5 to 44 fermions held together by gravity in two dimensions

N identical fermions move in the two-dimensional continuum at zero total momentum, with H = Σpᵢ²/2m + Σv(rᵢⱼ) over all pairs and v(r) = −1/r. Units are ħ = m = 1. They have three spin states. Bound the bottom E of the spectrum when these hold 2 + 2 + 1, 4 + 3 + 2, 10 + 6 + 3 or 20 + 12 + 12 particles.

Bounds are rounded outwards (lower ones down, upper ones up), with each boson energy in the summary rounded up. Gaps come from the printed numbers.

Pairs. At zero total momentum H is the sum over pairs of ap² + v with a = 2/N (Hall–Post), so an even pair is above that operator's lowest even level, and an odd pair above its lowest odd one (0 if there is none). Even pairs outnumber odd ones by at most Σ(column − row) over the Young diagram whose columns are the spin populations.
Stars. H is also half the sum, over each choice of a central particle, of the others moving independently around it in ap² + v with a = 1/(N − 1) (Lévy-Leblond). They must fill its levels by Pauli's rule. Let Fₙ be the sum of the lowest n states; labels such as 1p count the levels within a partial wave. A spin state with n particles then contributes [(N − n)Fₙ + nFₙ₋₁]/2.
Upper bounds come from determinants of oscillator orbitals, the lowest being exp(−r²/2s), filled in the order x, y, xx, xy, …. With Q quanta, their internal kinetic energy is (Q + (N − 1))/2s, and their potential energy is a sum of Talmi integrals Iₖ, the means of v in the densities r²ᵏ exp(−r²/2s). As v is concave in r², any tangent α + λr² lies above it, and that solvable problem bounds E from the same side (envelope theory).

N = 2 + 2 + 1. At a = 2/5 the even and odd levels are −5/2 and −5/18. The diagram gives 2, so at least 4 of the 10 pairs are odd, and E ≥ 6 × (−5/2) + 4 × (−5/18) ≥ −16.12. At a = 1/4 the lowest states are at or above −4 (1s) and −4/9 (2s), so E ≥ 3 F₂ + 4 F₁ = 3 × (−40/9) + 4 × (−4) ≥ −29.34. The determinant has Q = 2 and ⟨H⟩ = 3/s + (23/4)I₀ + (7/2)I₁ + (3/4)I₂. At s = 0.379, I₀, I₁, … ≈ −2.036, −1.018, −0.7634, so ⟨H⟩ ≈ 7.92 − 15.84 and E ≤ −7.92. The tangent at r = 1.8 has α ≈ −0.8333 and λ ≈ 0.08573, so E ≤ 10α + 6√(10λ) ≤ −2.77.

N = 4 + 3 + 2. At a = 2/9 the even and odd levels are −9/2 and −1/2. The diagram gives −3, so on average at least 19.5 of the 36 pairs are odd, and E ≥ 16.5 × (−9/2) + 19.5 × (−1/2) ≥ −84.0. At a = 1/8 the lowest states are at or above −8 (1s) and −8/9 (2s, 1p ×2), so E ≥ 2.5 F₄ + 5 F₃ + 5 F₂ + F₁ = 2.5 × (−32/3) + 5 × (−88/9) + 5 × (−80/9) + 1 × (−8) ≥ −128.0. The determinant has Q = 7 and ⟨H⟩ = 7.5/s + (221/16)I₀ + (275/16)I₁ + (11/16)I₂ + (69/16)I₃. At s = 0.248, I₀, I₁, … ≈ −2.517, −1.258, −0.9438, −0.7865, so ⟨H⟩ ≈ 30.24 − 60.43 and E ≤ −30.1. The tangent at r = 1.56 has α ≈ −0.9615 and λ ≈ 0.1317, so E ≤ 36α + 15√(18λ) ≤ −11.5.

N = 10 + 6 + 3. At a = 2/19 the even and odd levels are −19/2 and −19/18. The diagram gives −51, so at least 111 of the 171 pairs are odd, and E ≥ 60 × (−19/2) + 111 × (−19/18) ≥ −688. At a = 1/18 the lowest states are at or above −18 (1s), −2 (2s, 1p ×2), −18/25 (3s, 2p ×2, 1d ×2) and −18/49 (4s), so E ≥ 4.5 F₁₀ + 5 F₉ + 6.5 F₆ + 3 F₅ + 8 F₃ + 1.5 F₂ = 4.5 × (−6852/245) + 5 × (−138/5) + 6.5 × (−636/25) + 3 × (−618/25) + 8 × (−22) + 1.5 × (−20) ≥ −710. The determinant has Q = 30 and ⟨H⟩ = 24/s + 39I₀ + 90I₁ − 49I₂ + 111I₃ − 60I₄ + 40I₅. At s = 0.167, I₀, I₁, … ≈ −3.067, −1.533, −1.150, −0.9584, −0.8386, −0.7547, so ⟨H⟩ ≈ 143.7 − 287.5 and E ≤ −143. The tangent at r = 1.5 has α ≈ −1.000 and λ ≈ 0.1481, so E ≤ 171α + 48√(38λ) ≤ −57.

N = 20 + 12 + 12. At a = 1/22 the even and odd levels are −22 and −22/9. The diagram gives −286, so at least 616 of the 946 pairs are odd, and E ≥ 330 × (−22) + 616 × (−22/9) ≥ −8766. At a = 1/43 the lowest states are at or above −43 (1s), −43/9 (2s, 1p ×2), −43/25 (3s, 2p ×2, 1d ×2), −43/49 (4s, 3p ×2, 2d ×2, 1f ×2) and −43/81 (5s, 4p ×2, 3d ×2), so E ≥ 12 F₂₀ + 10 F₁₉ + 32 F₁₂ + 12 F₁₁ = 12 × (−210356/2835) + 10 × (−69617/945) + 32 × (−50396/735) + 12 × (−49751/735) ≥ −4634. The determinant has Q = 121 and ⟨H⟩ ≈ 82/s − 551.1/√s. At s = 0.0885, ⟨H⟩ ≈ 927 − 1853 and E ≤ −926. The tangent at r = 1.32 has α ≈ −1.136 and λ ≈ 0.2174, so E ≤ 946α + 164√(88λ) ≤ −357.

Summary. The first bound puts every pair in the even level. The gap is between the best lower bound and the upper one, relative to the size of the lower bound.
N | no Pauli rule | parity | stars | upper bound | gap
2 + 2 + 1 | −25.00 | −16.12 | −29.34 | −7.92 | 51% (parity)
4 + 3 + 2 | −162.0 | −84.0 | −128.0 | −30.1 | 64% (parity)
10 + 6 + 3 | −1625 | −688 | −710 | −143 | 79% (parity)
20 + 12 + 12 | −20812 | −8766 | −4634 | −926 | 80% (stars)
Subtracting the energy of a Gaussian state of as many bosons proves that antisymmetry costs at least −16.12 + 19.63 = 3.51 for N = 5, −84.0 + 127.2 = 43.2 for N = 9, −688 + 1275 = 587 for N = 19 and −4634 + 16345 = 11711 for N = 44.